Certifying the spin gap of a C₁₂H₁₀ non-Kekulé diradical with one square and one pentagon in the Hubbard model

The molecule is C₁₂H₁₀, with the SMILES [CH2]C(=C)C1=C2C(=C)C=C([CH2])C2=C1. Its 12 carbons, numbered in that order, have one π orbital each, and the 13 bonds are 1–2–3, 4–5–6–7, 8–9–10, 11–12, 2–4, 4–12, 5–11, 6–8 and 9–11. The Hamiltonian is H = −t Σ hᵢⱼ + U Σ nᵢ↑nᵢ↓, where hᵢⱼ = Σσ (c†ᵢσ cⱼσ + h.c.) hops along a bond. Here t = 1 and U = 3, so energies are in units of t.

For 12 π electrons in this finite lattice model, E(S) is the lowest energy with total spin S. Which spin lies lowest, and by how much?

Bounds are rounded outwards (lower ones down, upper ones up). Gaps and ratios come from the rounded numbers.

The Hückel levels are −2.544, −1.815, −1.321, −1.198, 0 (four times), 0.904, 1.609, 1.940 and 2.425, so 12 free electrons leave an open shell, with four in the four orbitals at 0. The odd ring on atoms 5, 6, 8, 9 and 11 puts the graph outside Lieb's theorem. The table has the first four of the seven possible spins.

S | multiplets | free electrons | E(S) ≤ (Lanczos vector)
0 | 226,512 | −13.76 | −7.8379
1 | 382,239 | −13.76 | −7.8463
2 | 196,625 | −13.76 | −7.7760
3 | 44,044 | −11.65 | −6.5568

The trial states suggest Δ = E(0) − E(1) ≈ 0.0084, but a positive lower bound on Δ needs a lower bound on E(0) above −7.8463. We minimize ⟨H⟩ over moments for which ⟨A†B⟩ is a positive semidefinite matrix, and verify the dual solution in interval arithmetic. The sector enters as ⟨A†Z⟩ = 0 for Z = Σnᵢ − 12 and the total Sᶻ − S and S⁺, which annihilate a multiplet's top state. Moments are averaged over the symmetry (1↔3). Rung 0 draws A and B from 1, cᵢσ, nᵢ, nᵢ↑nᵢ↓, cᵢ↑cᵢ↓ and the spins Sᵢ, and each later rung adds a family, all together with adjoints, spin-rotated images and i ↔ j.

rung | added | moments | seconds | E(0) ≥ | E(1) ≥ | Δ ≥ | Δ ≤
0 | – | 413 and 758 | 1.2 | −13.7540 | −13.7540 | −5.9077 | 5.9161
1 | nᵢ↓cᵢ↑ on the 12 atoms | 580 and 1092 | 1.8 | −9.1152 | −8.9440 | −1.2689 | 1.1061
2 | Sᶻᵢcⱼ↑ + S⁻ᵢcⱼ↓ on the 13 bonds | 1265 and 2517 | 12 | −8.3516 | −8.3015 | −0.5053 | 0.4636
3 | c†ᵢσ cⱼσ′ and cᵢσ cⱼσ′ on the 13 bonds | 1984 and 4436 | 53 | −8.2932 | −8.2627 | −0.4469 | 0.4248

No rung proves Δ > 0: the last leaves 0.4553 between the bounds on E(0), which is 54 times the expected gap. The differences of each rung's two lower bounds, −0.1712, −0.0501 and −0.0305 from rung 1 on, are only estimates, and rungs 1, 2 and 3 have the sign opposite to the trial states'.

Fixing Sᶻ = 0 alone could never prove this order, since the triplet has such a component too. At rung 1 the bound with no condition on the spin is −9.1153, against −9.1152 for S = 0.

Some uncertified moments at rung 3, beside the symmetry-averaged trial states', are:

moment | S = 0, optimum | S = 0, trial | S = 1, optimum | S = 1, trial
⟨Sᶻ₁⟩ | 0.000 | 0.000 | 0.181 | 0.242
⟨Sᶻ₂⟩ | 0.000 | 0.000 | −0.040 | −0.078
⟨Sᶻ₄⟩ | 0.000 | 0.000 | 0.047 | 0.101
⟨Sᶻ₅⟩ | 0.000 | 0.000 | 0.078 | −0.049
⟨Sᶻ₆⟩ | 0.000 | 0.000 | −0.041 | −0.054
⟨Sᶻ₇⟩ | 0.000 | 0.000 | 0.187 | 0.155
⟨Sᶻ₈⟩ | 0.000 | 0.000 | 0.150 | 0.260
⟨Sᶻ₉⟩ | 0.000 | 0.000 | −0.038 | −0.092
⟨h₁₂⟩ | 1.050 | 1.068 | 1.050 | 1.068
⟨h₂₄⟩ | 0.860 | 0.786 | 0.858 | 0.798
⟨h₄₅⟩ | 0.804 | 0.803 | 0.801 | 0.803
⟨h₄,₁₂⟩ | 0.881 | 0.817 | 0.892 | 0.852
⟨h₅₆⟩ | 0.875 | 0.793 | 0.879 | 0.765
⟨h₅,₁₁⟩ | 0.774 | 0.771 | 0.773 | 0.775
⟨h₆₇⟩ | 1.112 | 1.157 | 1.105 | 1.206
⟨h₆₈⟩ | 0.948 | 0.933 | 0.949 | 0.890
electrons per orbital at −1.321 | 1.851 | 1.817 | 1.849 | 1.819
electrons per orbital at −1.198 | 1.842 | 1.806 | 1.837 | 1.810
electrons per orbital at 0.000 | 0.997 | 0.997 | 0.997 | 0.998
electrons per orbital at 0.904 | 0.201 | 0.249 | 0.208 | 0.240

For other values of U the first rungs give these lower bounds on Δ.

U | E(1) ≤ | E(0) ≤ | difference | rung 1 | rung 2
1 | −11.379 | −11.354 | 0.025 | −0.537 | −0.197
2 | −9.414 | −9.394 | 0.020 | −0.968 | −0.376
4 | −6.626 | −6.624 | 0.002 | −1.445 | −0.572
8 | −3.897 | −3.900 | −0.003 | −1.460 | −0.521
16 | −2.059 | −2.061 | −0.002 | −0.999 | −0.308